Raising a lower bound with batches of operators: 6 electrons in 6 orbitals of [H₃C···H···CH₂CH₃]⁺ with H1 1.48 Å from C2 and 1.21 Å from C6

The reacting complex [H₃C···H···CH₂CH₃]⁺, with H1 1.48 Å from C2 and 1.21 Å from C6, in a straight line. Bond lengths in Å: C6–C7 1.52; C6–H8 1.09. We keep 6 electrons in 6 localized RHF/6-31G orbitals, and freeze the other 20. Filled in the mean field: 1 = σ(C6–C7), 2 = σ(C2–H1–C6), 3 = σ(C6–H8). Empty: 4 = σ*(C6–C7), 5 = σ*(H1–C6), 6 = σ*(C6–H8).

Let a_p and b_p remove an up and a down electron from orbital p, and E_pq = a_p†a_q + b_p†b_q. Then H = Σ h_pq E_pq + ½ Σ (pq|rs) (E_pq E_rs − δ_qr E_ps) is defined by these rounded integrals, with h_pq = h_qp and (pq|rs) = (qp|rs) = (rs|pq). Any others are set to zero. That can drop small repulsion integrals, apart from their mean field, which we add to h. With that and the rounding, this H is only a model of the active space. Energies are in millihartree.
h11 = −3105, h22 = −2816, h33 = −3088, h44 = −2143, h55 = −2437, h66 = −2177, h12 = −122, h13 = −151, h14 = −335, h15 = 31, h16 = −50, h23 = −120, h24 = −38, h25 = 251, h26 = −39, h34 = −56, h35 = 36, h36 = −310, h45 = 5, h46 = 29, h56 = −2
(11|11) = 684, (11|22) = 344, (11|33) = 414, (11|44) = 619, (11|55) = 462, (11|66) = 409, (22|22) = 579, (22|33) = 348, (22|44) = 330, (22|55) = 545, (22|66) = 337, (33|33) = 694, (33|44) = 404, (33|55) = 467, (33|66) = 638, (44|44) = 613, (44|55) = 446, (44|66) = 398, (55|55) = 639, (55|66) = 454, (66|66) = 639
(12|12) = 12, (13|13) = 18, (14|14) = 150, (15|15) = 27, (16|16) = 18, (23|23) = 13, (25|25) = 130, (34|34) = 19, (35|35) = 30, (36|36) = 158, (45|45) = 27, (46|46) = 18, (56|56) = 26
(11|12) = 15, (11|13) = 15, (11|14) = 16, (11|24) = 25, (11|25) = −86, (11|34) = 28, (11|35) = 12, (11|36) = 95, (11|56) = 26, (22|12) = 21, (22|14) = 70, (22|15) = −28, (22|23) = 21, (22|25) = 65, (22|35) = −30, (22|36) = 68, (22|45) = −22, (22|46) = −15, (22|56) = −16, (33|13) = 23, (33|14) = 98, (33|15) = 12, (33|16) = 25, (33|23) = 14, (33|25) = −88, (33|26) = 26, (33|45) = 25, (44|24) = 21, (44|25) = −84, (44|34) = 22, (44|36) = 93, (44|56) = 20, (55|12) = 22, (55|14) = 115, (55|15) = −18, (55|23) = 22, (55|25) = −30, (55|35) = −20, (55|36) = 116, (55|46) = −14, (66|13) = 15, (66|14) = 98, (66|16) = 19, (66|25) = −87, (66|26) = 21, (66|36) = −24, (66|45) = 19
(12|14) = 12, (12|15) = −16, (12|45) = −14, (13|16) = 16, (13|34) = 16, (13|46) = 15, (14|25) = −36, (14|36) = 42, (15|24) = −12, (15|45) = 25, (16|34) = 14, (16|46) = 17, (23|35) = −17, (23|36) = 12, (23|56) = −14, (24|45) = −13, (25|36) = −36, (26|35) = −13, (26|56) = −14, (34|46) = 16, (35|56) = 24

E₀ is the lowest energy of this finite-basis H for 6 electrons with total spin 0. ⟨H⟩ is linear in the moments γ_pq = ⟨E_pq⟩ and Γ(pq|rs) = ⟨E_pq E_rs⟩ − δ_qr γ_ps, the spin-free one- and two-electron reduced density matrices (RDMs). As H is real, we can take the state to be real, with γ_pq = γ_qp and Γ(pq|rs) = Γ(rs|pq) = Γ(qp|sr). Minimizing ⟨H⟩ over all values of the moments that meet a chosen set of necessary conditions is a semidefinite program, and gives a lower bound (the variational 2-RDM method, or bootstrap).

Our operators are the excitations E_pq, the triplet excitations M_pq = √6 b_p†a_q, the singlet pairs S_pq = b_q a_p + b_p a_q, the triplet pairs T_pq = √6 a_q a_p, the hole pairs S† and T†, and c_p = √2 a_p and c†. The square roots only clear fractions. Averaging a state over all directions of its spin leaves γ and Γ unchanged, so we always do so, for trial states too. Then γ and Γ determine the averages of our operators' products.

The N-representability conditions that we impose are:
- Sum rules, two for the number of electrons and one for the total spin: Σ γ_pp = 6, Σ_r Γ(pq|rr) = 5γ_pq and Σ_r Γ(pr|rq) = −γ_pq.
- Box bounds: 0 ≤ γ_pp ≤ 2, 0 ≤ Γ(pp|qq) ≤ 4, and any other γ is within ±1 and Γ within ±2.
- ⟨A†A⟩ ≥ 0 for each single operator A above.
- The square O†O has ⟨O†O⟩ ≥ 0 for every real combination O of the operators in a chosen basis, so that their moment matrix ⟨A†B⟩ is positive semidefinite. It has a block for each type of operator, and the constant 1 counts as type E. Complete blocks give the P (S, T), Q (S†, T†) and G (E, M) conditions.

This H is small enough to diagonalize, so we do that first. To make a trial state, we take the main kets of the exact lowest state, and optimize and round their amplitudes. This trial state, which we don't normalize, gives an upper bound. In its kets, pq creates the singlet pair a_p†b_q† + a_q†b_p†, and pp creates a_p†b_p†.
ψ = 500|11 22 33⟩ − 45|11 22 66⟩ − 41|22 33 44⟩ − 38|11 33 55⟩ − 7|11 22 55⟩ − 6|11 23 56⟩ + 6|13 22 46⟩ − 6|22 33 55⟩ − 5|11 25 33⟩ − 5|12 33 45⟩ − 4|11 22 44⟩ + 4|11 55 66⟩ − 4|14 22 36⟩ + 4|14 25 33⟩ + 4|22 44 66⟩ + 3|11 25 36⟩ − 3|13 22 44⟩ − 3|13 22 66⟩ − 3|22 33 66⟩ + 3|33 44 55⟩
Its energy is U ≈ −11766.449, and its correlation energy, counted from its first ket, is 43. The orbitals hold 1.98, 1.99, 1.98, 0.02, 0.01 and 0.02 electrons. By the gap we mean U minus the lower bound, and by a gain or loss a rise or fall of the lower bound. We also solve with complete blocks beforehand, and use that bound and E₀ to judge our progress and decide when to stop.

We start from 21 operators, and add 30 by a quick search that, after each solve, takes the candidate with the highest estimated gain per operator. That gives this basis:
Block E: 1, E16, E25, E33, E36, E41, E54, E63, E66
Block M: all but M11, M12, M13, M16, M32, M42, M43, M44, M46, M51, M53, M61, M62 and M64
Block S: S14, S33, S36, S44, S66
Block S†: S11†, S22†, S33†, S36†, S55†, S66†
Block T: T36, T46
Block T†: T36†
Block c: c3, c6
Block c†: all but c4† and c5†
The bound is then −12283.

For a large molecule, one solve for each operator is too slow, so here we add batches of up to 7. A candidate is an operator or small group that would give its block a negative eigenvalue at the minimizer, and its square is that of the lowest eigenvector. In each round we shortlist up to 80 candidates, by cheap estimates that use ψ. Choices are made before rounding, and ties or very near ties are broken arbitrarily. Gains, losses and computed bounds follow from the rounded gaps, so a very small gain or loss shows as zero. Moments, matrix entries, weights and other diagnostics are each rounded from unrounded values, so they can disagree in the last digits, or show as zero when small. Numbers are computed in floating point unless they are called proved. Proved bounds are rounded outwards, and the windows between them come from the printed numbers, as do percentages. By the minimizer we mean the optimal moments, taken near their analytic centre if they aren't unique.

If a square averages to −v at the minimizer, forcing it up to zero should raise the bound by about kv²/2, where k is its stiffness. A new operator often gains more than that, since it allows other squares too. One extra solve gives the stiffness of every square: 1/k = gᵀ(∇²Φ)⁻¹g, where g is the gradient of that average with respect to the independent moments, and Φ = −μ Σ log det is the interior-point solver's barrier, summed over the blocks and scalar inequalities, at the central path's point with μ = gap/200.

Candidates can overlap, if they push the minimizer the same way. With C_ij = g_iᵀ(∇²Φ)⁻¹g_j, the overlap of two is C_ij/√(C_ii C_jj), and a batch's joint estimate is the maximum of w·v − wᵀCw/2 over weights w ≥ 0. We fill batches in several ways: by violation per operator, by estimate per operator, by whatever adds most to the joint estimate per operator, and by estimate within each of the two most promising blocks, if that gives a full batch that is new. To offset the factors √6, we divide the violations in blocks M, T and T† by 3 before comparing them. We then solve again for each batch and keep the best. The gains of single candidates and pairs are shown only for comparison, and the pairs are mostly those with the lowest and highest overlaps.

The dual solution is a certificate: it writes ⟨H⟩ as the bound plus nonnegative terms, such as weighted squares. A term's slack is its value in ψ, so the slacks add up to the gap and show where the bound, or ψ, falls short. In a tight certificate, an operator's square can therefore have a large weight only if the operator nearly annihilates ψ. A certificate's split into squares isn't unique, so squares that we quote in different places can come from different splits.

Round 1. The gap is 517.
Slack in each block or other part of the certificate, leaving out any that rounds to zero: box bounds 212, single operators 4, E 118, M 134, S 5, S† 39, c† 5.
The off-diagonal moments that lower the minimizer's energy most, relative to ψ, are Γ(11|36) = −1.42 (0.00 in ψ; coefficient 190 in ⟨H⟩, counting every term with this moment), Γ(25|44) = 0.85 (0.00 in ψ; coefficient −168 in ⟨H⟩) and Γ(14|63) = −1.60 (0.01 in ψ; coefficient 84 in ⟨H⟩).
The candidates in any of the batches:
add | lowest eigenvector of the enlarged matrix | eigenvalue −v | eigenvector's square in ψ | k | kv²/2 | gain
E12 | 0.7 E12 − 0.6 E66 − 0.2 E33 + 0.1 E16 + … | −2.0 | 0.16 | 28 | 56 | 43
E14 | 0.7 E14 − 0.5 E16 + 0.5 E36 + 0.1 E41 + … | −2.4 | 0.02 | 11 | 32 | 63
E21 | 0.7 E21 − 0.5 E66 − 0.4 E41 − 0.2 E33 + … | −2.5 | 0.52 | 22 | 69 | 75
E24 | 0.7 E24 − 0.5 E66 + 0.5 E54 − 0.2 E33 + … | −2.4 | 0.11 | 13 | 37 | 68
E26 | 0.7 E26 + 0.5 E16 + 0.4 E33 − 0.3 + … | −1.5 | 0.15 | 67 | 75 | 73
E32 | 0.7 E32 − 0.7 E36 − 0.1 E25 + 0.05 E66 + … | −1.0 | 0.01 | 64 | 32 | 42
E34 | 0.7 E34 − 0.4 E16 − 0.4 E36 + 0.3 E54 + … | −3.5 | 0.20 | 6.5 | 40 | 54
E44 | 0.7 E44 − 0.5 E36 − 0.4 E63 − 0.2 E25 + … | −2.7 | 0.27 | 4.9 | 18 | 18
E56 | 0.7 E56 + 0.7 E54 − 0.1 E16 + 0.09 E25 + … | −1.5 | 0.02 | 32 | 36 | 27
M32 | 0.7 M32 − 0.5 M36 + 0.3 M34 + 0.3 M31 + … | −4.1 | 0.10 | 6.7 | 56 | 114
M46 | 0.7 M46 + 0.3 M33 + 0.3 M45 − 0.3 M55 + … | −6.3 | 0.04 | 3.8 | 75 | 83
M64 | 0.7 M64 + 0.4 M34 + 0.3 M33 + 0.3 M54 + … | −7.5 | 0.14 | 2.5 | 70 | 92
S34 | 0.7 S34 − 0.5 S44 − 0.4 S36 − 0.3 S33 + … | −2.4 | 0.26 | 6.4 | 18 | 35
S12† | 0.7 S11† + 0.7 S12† − 0.06 S22† + 0.06 S55† + … | −2.8 | 0.03 | 17 | 67 | 42
S15† | 0.7 S22† − 0.7 S15† + 0.2 S55† − 0.09 S36† + … | −0.65 | 0.12 | 40 | 8 | 8
S23† | 0.7 S36† + 0.7 S23† − 0.2 S22† + 0.06 S55† + … | −1.1 | 0.02 | 110 | 67 | 64
S25† | 0.7 S25† + 0.6 S22† − 0.2 S33† − 0.2 S11† + … | −0.82 | 0.040 | 150 | 50 | 47
S34† | 0.7 S36† − 0.7 S34† − 0.06 S11† + … | −1.0 | 0.01 | 37 | 19 | 19
S35† | 0.7 S35† − 0.6 S22† + 0.1 S11† + 0.1 S33† + … | −0.46 | 0.011 | 53 | 6 | 11
S44† | 0.9 S11† + 0.3 S44† + 0.2 S33† + 0.1 S55† + … | −0.43 | 0.30 | 300 | 28 | 28
Some pairs of them:
one | other | overlap | gain from both
E12 | S12† | 0.49 | 45
E14 | E44 | 0.01 | 84
E14 | S34† | −0.32 | 98
E44 | M64 | 0.53 | 107
The batches:
filled by | candidates | sum of estimates | joint estimate | gain
most violated | E34; S12†; E44; M64; E21; E24; S34 | 319 | 229 | 275
highest estimates | M46; E26; M64; E21; S23†; S12†; M32 | 479 | 293 | 334
best joint estimate | M46; E26; S25†; M32; E14; S12†; E24 | 392 | 405 | 374
block S† only | S23†; S12†; S25†; S44†; S34†; S15†; S35† | 245 | 256 | 199
block E only | E26; E21; E12; E34; E56; E24; E32 | 345 | 250 | 284
We keep E14, E24, E26, M32, M46, S12† and S25†. Since E14 takes an electron from the nearly empty σ*(C6–C7), it nearly annihilates ψ, and its square averages to only 0.016 there. The new certificate has E14 in the square of E14 − 0.76 E25 + 0.49 E36 + 0.36 E41 + …, with weight 51, and its cross terms with E14 supply 49 of the coefficient 84 of Γ(14|63) in ⟨H⟩.

Round 2. The gap is 142.6.
The candidates in any of the batches:
add | eigenvector | −v | in ψ | k | kv²/2 | gain
E11 | 0.6 E36 + 0.6 E11 + 0.4 E63 − 0.3 E33 + … | −2.0 | 0.31 | 10 | 20 | 16.1
E15 | 0.7 E15 − 0.7 E16 − 0.06 E63 + 0.04 E36 + … | −2.0 | 0.01 | 17 | 34 | 16.7
E31 | 0.8 E31 + 0.5 E41 − 0.2 E25 − 0.2 E36 + … | −1.0 | 0.49 | 18 | 9.0 | 12.2
E34 | 0.7 E34 + 0.6 E54 − 0.2 E33 − 0.1 + … | −2.3 | 0.26 | 25 | 66 | 34.9
E44 | 0.7 E44 − 0.6 E36 − 0.4 E63 − 0.1 E24 + … | −2.6 | 0.21 | 7.8 | 26 | 16.2
E52 | 0.5 E14 + 0.5 E36 − 0.4 E25 − 0.3 E52 + … | −0.20 | 0.19 | 380 | 7.6 | 21.8
E64 | 0.7 E64 + 0.7 E54 − 0.2 E63 − 0.08 E36 + … | −2.0 | 0.08 | 23 | 46 | 25.3
M44 | 0.7 M44 − 0.3 M35 − 0.3 M56 − 0.3 M65 + … | −5.9 | 0.10 | 0.78 | 14 | 60.9
S11 | 0.9 S44 + 0.3 S66 + 0.2 S11 + 0.1 S33 + … | −0.13 | 0.087 | 650 | 5.5 | 5.6
S34 | 0.7 S34 − 0.6 S44 − 0.3 S33 − 0.2 S66 + … | −2.2 | 0.31 | 6.5 | 16 | 14.4
S13†, S14† | 0.7 S14† + 0.6 S13† + 0.3 S12† − 0.07 S36† + … | −2.0 | 0.02 | 6.5 | 13 | 26.1
T15, T16 | 0.7 T16 + 0.7 T15 + 0.03 T36 + … | −3.1 | 0.05 | 8.8 | 42 | 13.2
T45 | 0.7 T45 − 0.7 T46 + 0.04 T36 | −2.8 | <0.01 | 9.1 | 36 | 11.7
T13†, T15† | 0.7 T13† + 0.7 T15† − 0.09 T36† | −3.1 | 0.02 | 8.5 | 41 | 25.4
T14†, T16† | 0.7 T16† + 0.6 T14† + 0.3 T36† | −0.56 | 0.024 | 12 | 1.9 | 6.5
T34†, T45† | 0.9 T34† + 0.4 T45† + … | −1.1 | 1.0 | 32 | 19 | 14.1
T46† | 0.9 T36† + 0.4 T46† | −1.1 | 0.86 | 18 | 11 | 8.8
Some pairs of them:
one | other | overlap | gain from both
E11 | E44 | 0.89 | 29.7
E44 | T45 | 0.00 | 27.5
E64 | T45 | 0.90 | 25.8
T15, T16 | T13†, T15† | −0.26 | 38.9
The batches:
filled by | candidates | sum of estimates | joint estimate | gain
most violated | E44; E34; S34; E64; E15; E11; M44 | 222 | 135 | 92.2
highest estimates | E34; E64; T45; E15; E44; T15, T16 | 250 | 140 | 72.7
best joint estimate | E34; E15; E44; S13†, S14†; E52; S11 | 152.1 | 170 | 102.1
block E only | E34; E64; E15; E44; E11; E31; E52 | 208.6 | 144 | 111.1
block T† only | T13†, T15†; T46†; T34†, T45†; T14†, T16† | 72.9 | 73 | 60.8
We keep E11, E15, E31, E34, E44, E52 and E64. The sum E11 + E44 counts the electrons in σ(C6–C7) and σ*(C6–C7) together, and that number fluctuates much less than its parts: its variance is 0.0011 in ψ, against 0.029 for E11 alone. The new certificate has E11 in the square of E11 + 0.93 E44 + 0.07 E34 − 2.96 + …, with weight 392, and its cross terms with E11 supply 55 of the coefficient 56 of Γ(11|34) in ⟨H⟩.

Round 3. The gap is 31.5.
Terms with most slack, taking at most one from each block: the square of S11† + 0.75 S33† + 0.46 S12† + 0.4 S36† + … with weight 48 has 6; the square of M25 − 0.59 M14 − 0.56 M36 + 0.36 M55 + … with weight 48 has 4.4.
The candidates in any of the batches:
add | eigenvector | −v | in ψ | k | kv²/2 | gain
E21 | 0.7 E21 − 0.4 E54 + 0.3 E11 − 0.3 E33 + … | −0.071 | 0.0089 | 13 | <0.1 | 4.7
E22 | 0.5 E22 − 0.5 E14 − 0.4 E36 − 0.4 E11 + … | −0.035 | 0.018 | 1700 | 1.0 | 3.1
E55 | 0.5 E14 + 0.5 E55 + 0.4 E36 − 0.3 E44 + … | −0.032 | 0.016 | 1800 | 0.9 | 3.1
E56 | 0.7 E56 + 0.4 E11 − 0.4 E33 − 0.2 E14 + … | −0.069 | 0.018 | 1.9 | <0.1 | 2.3
M11 | 0.7 M11 − 0.5 M24 − 0.2 M56 + 0.2 M26 + … | −0.16 | 0.012 | 96 | 1.2 | 3.0
M13 | 0.7 M13 − 0.6 M34 + 0.3 M23 + 0.2 M33 + … | −0.22 | 0.031 | 0.60 | <0.1 | 3.5
M44 | 0.7 M44 + 0.5 M24 − 0.2 M46 − 0.2 M26 + … | −0.13 | 0.012 | 95 | 0.8 | 3.0
S11 | 0.8 S44 + 0.5 S66 + 0.2 S33 + 0.2 S11 + … | −0.10 | 0.080 | 650 | 3.3 | 3.4
S11, S55 | 0.6 S44 + 0.6 S55 + 0.4 S66 + 0.2 S11 + … | −0.20 | 0.12 | 290 | 5.8 | 7.7
S13 | S44 + 0.1 S33 − 0.1 S13 + 0.1 S14 + … | −0.035 | 0.12 | 770 | 0.5 | 0.8
S24 | 0.8 S44 − 0.6 S24 + 0.1 S33 + 0.09 S66 + … | −0.062 | 0.059 | 190 | 0.4 | 0.4
S25 | 0.6 S25 − 0.6 S14 − 0.4 S44 − 0.2 S36 + … | −0.010 | 0.028 | 1600 | 0.1 | 0.2
S34 | 0.6 S14 − 0.5 S36 − 0.5 S34 − 0.2 S44 + … | −0.012 | 0.0066 | 1800 | 0.1 | 0.5
S46 | 0.8 S44 + 0.6 S46 + 0.1 S33 − 0.07 S66 + … | −0.047 | 0.053 | 260 | 0.3 | 0.5
S55 | 0.6 S55 + 0.5 S44 + 0.4 S66 + 0.3 S14 + … | −0.070 | 0.079 | 410 | 1.0 | 1.5
S56 | 0.7 S56 − 0.6 S44 − 0.4 S66 − 0.2 S33 + … | −0.053 | 0.069 | 260 | 0.4 | 0.5
S14† | 0.7 S14† + 0.6 S33† + 0.4 S12† + 0.08 S11† + … | −0.16 | 0.007 | 21 | 0.3 | 2.1
S24† | 0.6 S12† − 0.5 S24† + 0.4 S22† − 0.3 S11† + … | −0.0090 | 0.033 | 2300 | 0.1 | 0.3
S34† | 0.8 S22† − 0.5 S34† − 0.2 S12† + 0.2 S25† + … | −0.012 | 0.012 | 560 | <0.1 | 0.1
S35† | 0.6 S35† − 0.5 S11† − 0.4 S36† + 0.4 S25† + … | −0.023 | 0.047 | 800 | 0.2 | 0.6
S44† | 0.7 S33† + 0.7 S11† + 0.2 S44† + 0.1 S66† + … | −0.14 | 0.12 | 480 | 4.7 | 6.9
S45† | 0.9 S12† + 0.3 S11† − 0.2 S25† − 0.08 S45† + … | −0.013 | 0.011 | 570 | <0.1 | 0.5
S56† | 0.7 S22† + 0.7 S33† − 0.2 S56† + 0.1 S36† + … | −0.057 | 0.071 | 150 | 0.2 | 1.1
T35 | 0.8 T36 − 0.5 T35 − 0.06 T46 | −0.037 | 0.013 | 380 | 0.3 | 1.0
Some pairs of them:
one | other | overlap | gain from both
E22 | S44† | 0.02 | 9.8
M11 | M44 | 0.87 | 3.0
M11 | S24 | 0.79 | 3.0
S25 | S55 | −0.31 | 2.0
The batches:
filled by | candidates | sum of estimates | joint estimate | gain
most violated | S14†; S44†; S11, S55; M13; E21; E56 | 10.8 | 7.9 | 17.9
highest estimates | S44†; S11; M11; E22; S55; E55; M44 | 12.9 | 7.9 | 14.4
best joint estimate | S44†; S11, S55; E22; S25; E55; T35 | 12.8 | 10 | 13.4
block S† only | S44†; S14†; S56†; S35†; S24†; S45†; S34† | 5.5 | 5.2 | 12.1
block S only | S11; S55; S13; S56; S24; S46; S34 | 6.0 | 4.2 | 9.8
We keep E21, E56, M13, S11, S55, S14† and S44†. Since E56 takes an electron from the nearly empty σ*(C6–H8), it nearly annihilates ψ, and its square averages to only 0.019 there. The new certificate has E56 in the square of E11 + 0.9 E44 + 0.37 E56 − 1.76 + …, with weight 71, and its cross terms with E56 supply all of the coefficient 52 of Γ(11|56) in ⟨H⟩.

Round 4. The gap is 13.58.
Terms with most slack: the square of M25 − 0.5 M36 − 0.42 M22 − 0.29 M14 + … with weight 71 has 2.1; the square of S11† + 0.94 S33† − 0.28 S25† + 0.26 S36† + … with weight 57 has 1.2.
Off the diagonal, the energy is lowered most by Γ(25|25) = −0.20 (−0.15 in ψ; coefficient 130 in ⟨H⟩), Γ(26|33) = −0.13 (0.00 in ψ; coefficient 52 in ⟨H⟩), Γ(36|55) = −0.021 (0.000 in ψ; coefficient 232 in ⟨H⟩) and Γ(14|14) = −0.191 (−0.162 in ψ; coefficient 150 in ⟨H⟩).
The candidates in any of the batches:
add | eigenvector | −v | in ψ | k | kv²/2 | gain
E13 | 0.7 E26 + 0.6 E13 − 0.3 E31 − 0.2 E44 + … | −0.023 | 0.0093 | 29 | 0.01 | 0.95
E22 | 0.6 E36 − 0.5 E22 + 0.5 E14 + 0.3 E33 + … | −0.019 | 0.012 | 4000 | 0.72 | 1.40
E23 | 0.7 E23 − 0.6 E56 + 0.2 E25 + 0.2 E26 + … | −0.037 | 0.011 | 2400 | 1.6 | 2.80
E32 | 0.6 E32 − 0.4 E56 + 0.3 E16 − 0.3 E66 + … | −0.012 | 0.012 | 1500 | 0.11 | 0.53
E42 | 0.7 E14 + 0.4 E25 + 0.3 E24 − 0.04 E42 + … | −0.0039 | 0.0044 | 2900 | 0.02 | 0.34
E46 | 0.5 E46 + 0.4 E44 + 0.4 E54 − 0.3 E31 + … | −0.0094 | 0.0094 | 1400 | 0.06 | 0.53
E55 | 0.6 E36 + 0.5 E14 + 0.5 E55 − 0.2 E44 + … | −0.018 | 0.0094 | 4700 | 0.76 | 1.40
E62 | 0.7 E36 + 0.4 E26 + 0.3 E25 − 0.06 E62 + … | −0.0075 | 0.010 | 900 | 0.03 | 0.56
E65 | 0.7 E14 + 0.6 E65 − 0.3 E15 + 0.2 E31 + … | −0.020 | 0.0084 | 32 | 0.01 | 0.15
M11 | 0.7 M11 − 0.3 M55 + 0.3 M25 − 0.2 M56 + … | −0.035 | 0.013 | 880 | 0.54 | 1.22
M44 | 0.7 M44 + 0.3 M55 − 0.3 M25 + 0.3 M56 + … | −0.027 | 0.016 | 790 | 0.29 | 1.22
S22 | 0.9 S55 + 0.4 S66 + 0.2 S14 + 0.08 S22 + … | −0.0067 | 0.0089 | 3700 | 0.08 | 0.16
S25 | 0.7 S25 − 0.6 S66 − 0.4 S44 − 0.3 S55 + … | −0.011 | 0.0068 | 1300 | 0.08 | 0.16
S46 | 0.7 S44 + 0.7 S46 + 0.1 S55 − 0.09 S66 + … | −0.024 | 0.0014 | 370 | 0.11 | 0.21
S15† | 0.7 S15† − 0.7 S22† − 0.2 S12† + 0.2 S25† + … | −0.025 | 0.0094 | 14 | <0.01 | 0.24
S23† | 0.7 S23† + 0.6 S22† − 0.3 S33† + 0.1 S14† + … | −0.019 | 0.015 | 2.7 | <0.01 | 0.22
S35† | 0.7 S25† + 0.5 S35† − 0.5 S11† − 0.2 S36† + … | −0.0078 | 0.0072 | 3000 | 0.09 | 0.25
T26, T35 | 0.7 T26 − 0.6 T36 − 0.5 T35 + 0.03 T46 | −0.027 | 0.021 | 940 | 0.34 | 0.45
T34 | T36 + 0.1 T34 + … | −0.00090 | 0.0025 | 10000 | <0.01 | 0.03
T12†, T24† | 0.7 T36† − 0.6 T12† − 0.2 T24† | −0.0081 | 0.0042 | 330 | 0.01 | 0.01
T15†, T25†, T26†, T35† | 0.6 T25† + 0.6 T35† + 0.3 T15† − 0.3 T26† + … | −0.043 | 0.018 | 600 | 0.55 | 1.07
T16† | 0.9 T36† + 0.4 T16† | −0.0079 | 0.0083 | 3500 | 0.11 | 0.16
Some pairs of them:
one | other | overlap | gain from both
E22 | E55 | 0.92 | 1.40
E23 | T26, T35 | 0.43 | 2.95
E65 | S15† | −0.50 | 0.40
M11 | M44 | 0.87 | 1.22
The batches:
filled by | candidates | sum of estimates | joint estimate | gain
most violated | E23; S15†; S46; E13; E65; E22; S23† | 2.45 | 2.0 | 4.89
highest estimates | E23; E22; E55; M11; M44; T26, T35 | 4.25 | 2.2 | 4.50
best joint estimate | E23; E55; S22; M11; S25; S35†; T34 | 3.15 | 2.6 | 5.04
block E only | E23; E22; E55; E32; E46; E62; E42 | 3.30 | 2.0 | 4.80
block T† only | T15†, T25†, T26†, T35†; T16†; T12†, T24† | 0.67 | 0.67 | 1.42
We keep E23, E55, M11, S22, S25, S35† and T34.

Round 5. The gap is 8.54.
Slack by part: single operators 0.1, E 4.0, M 2.8, S 0.4, S† 1.1, T 0.1.
Terms with most slack: the square of E21 + 0.99 E31 + 0.79 E11 − 2.13 + … with weight 42 has 1.0; the square of M33 − 0.59 M11 + 0.38 M66 − 0.23 M31 + … with weight 77 has 1.0; the square of S33† + 0.96 S11† − 0.25 S25† + 0.15 S14† + … with weight 75 has 0.8.
Off the diagonal, the energy is lowered most by Γ(15|22) = 0.07 (0.00 in ψ; coefficient −56 in ⟨H⟩), Γ(25|25) = −0.180 (−0.151 in ψ; coefficient 130 in ⟨H⟩) and γ25 = −0.026 (−0.018 in ψ; coefficient 502 in ⟨H⟩).
The candidates in any of the batches:
add | eigenvector | −v | in ψ | k | kv²/2 | gain
E12 | 0.8 E36 − 0.6 E12 − 0.2 E64 + 0.1 E44 + … | −0.014 | 0.0068 | 130 | 0.01 | 0.29
E13 | 0.7 E26 + 0.6 E13 − 0.2 E31 + 0.1 E23 + … | −0.028 | 0.0074 | 32 | 0.01 | 0.67
E32 | 0.6 E21 − 0.4 E54 + 0.3 E14 + 0.3 E32 + … | −0.0024 | 0.0055 | 4500 | 0.01 | 0.10
E42 | 0.7 E14 + 0.5 E25 + 0.3 E24 − 0.04 E42 + … | −0.0035 | 0.0039 | 8600 | 0.05 | 0.43
E43 | 0.6 E14 − 0.5 E16 − 0.5 E34 − 0.05 E43 + … | −0.0043 | 0.0042 | 1800 | 0.02 | 0.38
E45 | 0.8 E16 + 0.5 E45 − 0.3 E36 + 0.2 E56 + … | −0.0083 | 0.0045 | 360 | 0.01 | 0.11
E62 | 0.5 E36 + 0.5 E25 + 0.4 E26 − 0.04 E62 + … | −0.0025 | 0.0038 | 4500 | 0.01 | 0.26
E65 | 0.8 E14 − 0.6 E65 − 0.2 E64 − 0.2 E31 + … | −0.015 | 0.0053 | 78 | 0.01 | 0.11
M12 | 0.7 M36 − 0.6 M12 − 0.3 M22 + 0.2 M11 + … | −0.038 | 0.018 | 14 | 0.01 | 0.31
M16 | 0.7 M16 − 0.5 M24 + 0.3 M45 + 0.2 M14 + … | −0.033 | 0.011 | 10 | 0.01 | 0.09
M42 | 0.7 M14 + 0.5 M25 + 0.3 M24 + 0.04 M42 + … | −0.011 | 0.012 | 1900 | 0.11 | 0.27
M43 | 0.7 M14 − 0.6 M34 + 0.2 M26 + 0.04 M43 + … | −0.0078 | 0.011 | 730 | 0.02 | 0.14
M51 | 0.5 M24 + 0.5 M11 − 0.4 M15 + 0.04 M51 + … | −0.0078 | 0.010 | 80 | <0.01 | 0.08
M62 | 0.5 M36 + 0.5 M35 + 0.5 M25 + 0.04 M62 + … | −0.0087 | 0.0078 | 39 | <0.01 | 0.20
M64 | 0.6 M66 + 0.5 M11 − 0.4 M26 + 0.4 M64 + … | −0.0066 | 0.012 | 620 | 0.01 | 0.05
S12 | 0.9 S44 − 0.4 S66 + 0.1 S25 − 0.07 S12 + … | −0.0079 | 0.010 | 2500 | 0.08 | 0.10
S13 | S44 − 0.1 S25 + 0.09 S11 − 0.05 S13 + … | −0.0051 | 0.0061 | 2300 | 0.03 | 0.08
S46 | 0.7 S44 + 0.7 S46 − 0.2 S66 − 0.1 S25 + … | −0.011 | 0.0011 | 170 | 0.01 | 0.08
S13† | 0.7 S13† + 0.5 S22† + 0.3 S33† − 0.2 S25† + … | −0.015 | 0.0039 | 0.76 | <0.01 | 0.18
S23† | 0.7 S23† − 0.7 S11† − 0.2 S25† − 0.07 S12† + … | −0.015 | 0.0046 | 0.67 | <0.01 | 0.11
S45† | 0.8 S22† + 0.6 S12† − 0.2 S14† − 0.06 S45† + … | −0.0070 | 0.0077 | 4500 | 0.11 | 0.24
T14 | T14 − 0.3 T34 − 0.1 T46 + 0.07 T36 | −0.0025 | 0.0033 | 6900 | 0.02 | 0.06
T26 | T36 − 0.2 T26 + 0.08 T34 − 0.07 T46 | −0.0019 | 0.0037 | 15000 | 0.03 | 0.08
T15†, T25† | 0.9 T25† + 0.3 T15† − 0.07 T36† | −0.0065 | 0.0058 | 3600 | 0.08 | 0.25
Some pairs of them:
one | other | overlap | gain from both
E12 | E13 | 0.88 | 0.90
E12 | M12 | 0.90 | 0.45
E32 | T15†, T25† | 0.12 | 0.36
M51 | S13† | −0.83 | 0.27
The batches:
filled by | candidates | sum of estimates | joint estimate | gain
most violated | E13; E65; S23†; S13†; E12; M12; S46 | 0.05 | 0.03 | 1.52
highest estimates | M42; S45†; S12; E42; T15†, T25†; S13 | 0.46 | 0.28 | 0.72
best joint estimate | M42; T14; T26; S12; S45†; T15†, T25† | 0.43 | 0.32 | 0.76
block M only | M42; M43; M64; M12; M16; M51; M62 | 0.16 | 0.15 | 1.09
block E only | E42; E43; E62; E32; E13; E45; E12 | 0.12 | 0.14 | 2.05
We keep E12, E13, E32, E42, E43, E45 and E62.

Round 6. The gap is 6.49.
The candidates in any of the batches:
add | eigenvector | −v | in ψ | k | kv²/2 | gain
E35 | 0.8 E35 + 0.3 E11 + 0.3 E25 + 0.2 E15 + … | −0.0056 | 0.0016 | 760 | 0.01 | 0.28
E46 | 0.5 E13 + 0.5 E46 − 0.4 E31 − 0.4 E64 + … | −0.0060 | 0.0041 | 10000 | 0.18 | 0.47
E61 | 0.7 E16 + 0.6 E34 − 0.2 E24 + 0.03 E61 + … | −0.0016 | 0.0020 | 6500 | 0.01 | 0.06
E65 | 0.6 E65 + 0.5 E15 − 0.4 E32 − 0.3 E56 + … | −0.0040 | 0.0038 | 4.3 | <0.01 | 0.16
M12 | 0.6 M36 − 0.4 M11 − 0.4 M34 + 0.2 M12 + … | −0.0023 | 0.0091 | 3800 | 0.01 | 0.05
M16 | 0.7 M16 + 0.4 M36 + 0.3 M14 − 0.3 M15 + … | −0.018 | 0.0028 | 0.40 | <0.01 | 0.10
M42 | 0.7 M15 + 0.6 M24 + 0.3 M14 + 0.03 M42 + … | −0.0050 | 0.0053 | 3200 | 0.04 | 0.08
M43 | 0.8 M34 − 0.4 M14 + 0.4 M25 − 0.023 M43 + … | −0.0026 | 0.0058 | 880 | <0.01 | 0.02
M51 | 0.6 M15 − 0.4 M24 + 0.3 M55 − 0.03 M51 + … | −0.0044 | 0.0068 | 410 | <0.01 | 0.05
M53 | 0.7 M35 − 0.6 M26 + 0.1 M24 − 0.04 M53 + … | −0.0083 | 0.0056 | 25 | <0.01 | 0.10
M62 | 0.7 M35 + 0.5 M26 + 0.4 M36 + 0.03 M62 + … | −0.0052 | 0.0034 | 5200 | 0.07 | 0.14
M64 | 0.6 M11 + 0.5 M26 − 0.3 M36 + 0.2 M64 + … | −0.0016 | 0.0075 | 2300 | <0.01 | 0.01
S46 | 0.6 S46 + 0.5 S44 − 0.4 S55 + 0.4 S66 + … | −0.0044 | 0.0020 | 740 | 0.01 | 0.01
S13† | 0.7 S13† + 0.7 S33† + 0.2 S22† + 0.1 S12† + … | −0.0070 | 0.0023 | 1.4 | <0.01 | 0.03
S23† | 0.7 S23† + 0.6 S11† − 0.3 S25† + 0.2 S14† + … | −0.0073 | 0.0018 | 1100 | 0.03 | 0.09
T14 | 0.7 T36 + 0.7 T14 − 0.09 T46 + … | −0.0025 | 0.0011 | 6300 | 0.02 | 0.11
T23†, T25† | 0.8 T25† − 0.6 T23† − 0.1 T36† | −0.0057 | 0.00095 | 5100 | 0.08 | 0.16
Some pairs of them:
one | other | overlap | gain from both
E61 | T14 | −0.57 | 0.22
E65 | M16 | 1.00 | 0.23
M12 | T23†, T25† | −0.01 | 0.21
M53 | S13† | 0.95 | 0.13
The batches:
filled by | candidates | sum of estimates | joint estimate | gain
most violated | S23†; S13†; E46; M16; E35; S46; E65 | 0.23 | 0.21 | 1.18
highest estimates | E46; M62; T23†, T25†; M42; S23†; T14 | 0.42 | 0.47 | 1.06
best joint estimate | E46; T14; M62; S23†; T23†, T25†; E61 | 0.39 | 0.48 | 1.04
block M only | M62; M42; M12; M51; M43; M64; M53 | 0.12 | 0.13 | 0.45
We keep E35, E46, E65, M16, S46, S13† and S23†. The new certificate has E46 in the square of E13 − 0.87 E31 + 0.8 E46 − 0.76 E64 + …, with weight 37.

Round 7. The gap is 5.31.
Slack by part: single operators 0.1, E 2.9, M 1.3, S 0.5, S† 0.4, T 0.1.
Terms with most slack: the square of E33 + 0.9 E66 + 0.87 E13 − 1.26 + … with weight 48 has 0.6; the square of M55 + 0.49 M22 − 0.41 M36 − 0.36 M14 + … with weight 76 has 0.43; the square of S55 + 0.79 S36 + 0.77 S14 − 0.45 S25 + … with weight 57 has 0.30.
Off the diagonal, the energy is lowered most by Γ(14|14) = −0.178 (−0.162 in ψ; coefficient 150 in ⟨H⟩), Γ(25|25) = −0.167 (−0.151 in ψ; coefficient 130 in ⟨H⟩) and Γ(36|36) = −0.191 (−0.178 in ψ; coefficient 158 in ⟨H⟩).
The candidates in any of the batches:
add | eigenvector | −v | in ψ | k | kv²/2 | gain
E53 | 0.7 E35 − 0.3 E15 − 0.3 E26 + 0.03 E53 + … | −0.0016 | 0.0029 | 13000 | 0.02 | 0.06
M42 | 0.7 M15 + 0.4 M14 + 0.4 M24 + 0.03 M42 + … | −0.0030 | 0.0036 | 4200 | 0.02 | 0.05
M53 | 0.7 M35 − 0.5 M26 − 0.3 M25 − 0.03 M53 + … | −0.0044 | 0.0053 | 2600 | 0.03 | 0.05
M62 | 0.7 M35 + 0.5 M26 + 0.3 M36 + 0.03 M62 + … | −0.0040 | 0.0046 | 3400 | 0.03 | 0.05
S12 | 0.6 S66 + 0.6 S44 + 0.5 S55 − 0.023 S12 + … | −0.0010 | 0.0040 | 21000 | 0.01 | 0.03
S13 | 0.7 S55 − 0.5 S46 + 0.5 S66 − 0.05 S13 + … | −0.0032 | 0.0034 | 5800 | 0.03 | 0.05
S46† | 0.7 S13† − 0.6 S11† + 0.3 S22† + 0.04 S46† + … | −0.0025 | 0.0036 | 7800 | 0.02 | 0.04
S56† | 0.9 S23† − 0.4 S33† + 0.2 S13† − 0.04 S56† + … | −0.0022 | 0.0016 | 2000 | <0.01 | 0.02
T14 | 0.7 T14 + 0.7 T36 + … | −0.0054 | 0.0012 | 8600 | 0.13 | 0.16
T23 | T36 + 0.1 T34 + 0.08 T46 − 0.006 T23 | −0.00019 | 0.0028 | 61000 | <0.01 | 0.01
T25 | 0.9 T36 − 0.4 T25 + 0.1 T34 + 0.06 T46 | −0.00059 | 0.0019 | 11000 | <0.01 | 0.01
T26 | T36 + 0.1 T34 + 0.07 T46 − 0.06 T26 | −0.00018 | 0.0028 | 66000 | <0.01 | 0.01
T35 | T36 + 0.1 T34 + 0.08 T46 − 0.04 T35 | −0.000080 | 0.0027 | 67000 | <0.01 | 0.00
T45 | T36 + 0.2 T45 + 0.2 T34 + 0.05 T46 | −0.00034 | 0.0028 | 11000 | <0.01 | 0.00
T56 | T36 + 0.1 T34 − 0.1 T56 + 0.09 T46 | −0.00010 | 0.0025 | 63000 | <0.01 | 0.00
T14† | 0.7 T36† + 0.7 T14† | −0.0042 | 0.0021 | 8100 | 0.07 | 0.06
T25† | 0.9 T25† − 0.5 T36† | −0.00088 | 0.0011 | 8800 | <0.01 | 0.01
Some pairs of them:
one | other | overlap | gain from both
E53 | T25† | −0.43 | 0.08
M42 | T23 | 0.02 | 0.05
T14 | T14† | 0.94 | 0.16
T26 | T35 | 0.94 | 0.01
The batches:
filled by | candidates | sum of estimates | joint estimate | gain
most violated | S13; S46†; S56†; T14; E53; M53; T14† | 0.30 | 0.22 | 0.35
highest estimates | T14; T14†; S13; M62; M53; S46†; M42 | 0.33 | 0.24 | 0.39
best joint estimate | T14; S46†; M62; S13; M42; T25†; S12 | 0.24 | 0.25 | 0.40
block T only | T14; T25; T23; T26; T45; T56; T35 | 0.13 | 0.13 | 0.22
We keep M42, M62, S12, S13, S46†, T14 and T25†. To see why M15 and M42 go together, note that M15|12 33 45⟩ = M42|11 22 33⟩ and M15|14 25 33⟩ = −M42|11 22 33⟩. In ψ, |12 33 45⟩, |14 25 33⟩ and |11 22 33⟩ have amplitudes −5, 4 and 500, so they cancel in M15 + 0.018 M42. Its square averages to 0.0011 in ψ, against 0.0030 for M15 alone.

With 49 operators added, the bound is −11771.36 and the gap is 4.91. We stop here, because little is left to gain in this way.

To judge what completing one block would gain, we can add up kv²/2 over the negative eigenvectors that it would have at the last minimizer:
block | lowest eigenvalue | Σ kv²/2 | gain
E | −0.0019 | 0.02 | 0.20
M | −0.0050 | 0.01 | 0.17
S | −0.0051 | <0.01 | 0.23
S† | −0.0026 | <0.01 | 0.15
T | −0.0019 | 0.01 | 0.08
T† | −0.0022 | 0.02 | 0.04
Completing every block, which gives all of P, Q and G, would leave a gap of 4.36. Adding the T1 and T2 conditions as well, ⟨O†O + OO†⟩ ≥ 0 for every cubic O, would leave 0.541.

Call an orbital full if it holds over 1.5 electrons in ψ, empty if under 0.5, and otherwise half-full. This is what the bound loses when a whole class of operators is taken out of the basis, leaving aside the constant and any linear operators:
block | takes electrons from | puts them into | operators | loss
E | full | full | 8 | 14.33
E | empty | full | 9 | 100.1
E | full | empty | 6 | 92.8
E | empty | empty | 9 | 12.28
M | full | full | 8 | 0.73
M | empty | full | 9 | 9.59
M | full | empty | 5 | 9.29
M | empty | empty | 7 | 0.65
S | full, full | – | 5 | 1.59
S | empty, full | – | 3 | 0.11
S | empty, empty | – | 4 | 1.61
S† | – | full, full | 6 | 2.12
S† | – | empty, full | 4 | 0.17
S† | – | empty, empty | 4 | 2.09
T | empty, full | – | 3 | 0.21
T | empty, empty | – | 1 | 0.00
T† | – | empty, full | 2 | 0.02

The sum-of-squares certificate for the conditions that we chose, rounded to rational numbers and verified in exact arithmetic, proves E₀ ≥ −11771.36. These are some of its main squares:
weight | operator | slack
396 | E14 + 0.15 E36 − 0.14 E25 + 0.12 + … | 0.22
377 | E36 − 0.14 E66 − 0.12 E25 + 0.16 + … | 0.22
285 | E25 − 0.34 E66 − 0.33 E44 + 1.32 + … | 0.12
233 | E11 + 0.97 E44 + 0.3 E66 − 2.59 + … | 0.47
184 | E33 + 0.96 E66 + 0.24 E13 − 2 + … | 0.40
71 | M36 + 0.43 M66 + 0.39 M33 − 0.29 M25 + … | 0.25
The sum E11 + E44 counts the electrons in σ(C6–C7) and σ*(C6–C7) together, and that number fluctuates much less than its parts: its variance is 0.0011 in ψ, against 0.029 for E44 alone.

With the trial state, we have proved −11771.36 ≤ E₀ ≤ −11766.44, a window of 4.92, or 11% of ψ's correlation energy. Our earlier diagonalization gave E₀ ≈ −11766.96, so the lower bound is off by 4.40 and the upper by 0.52.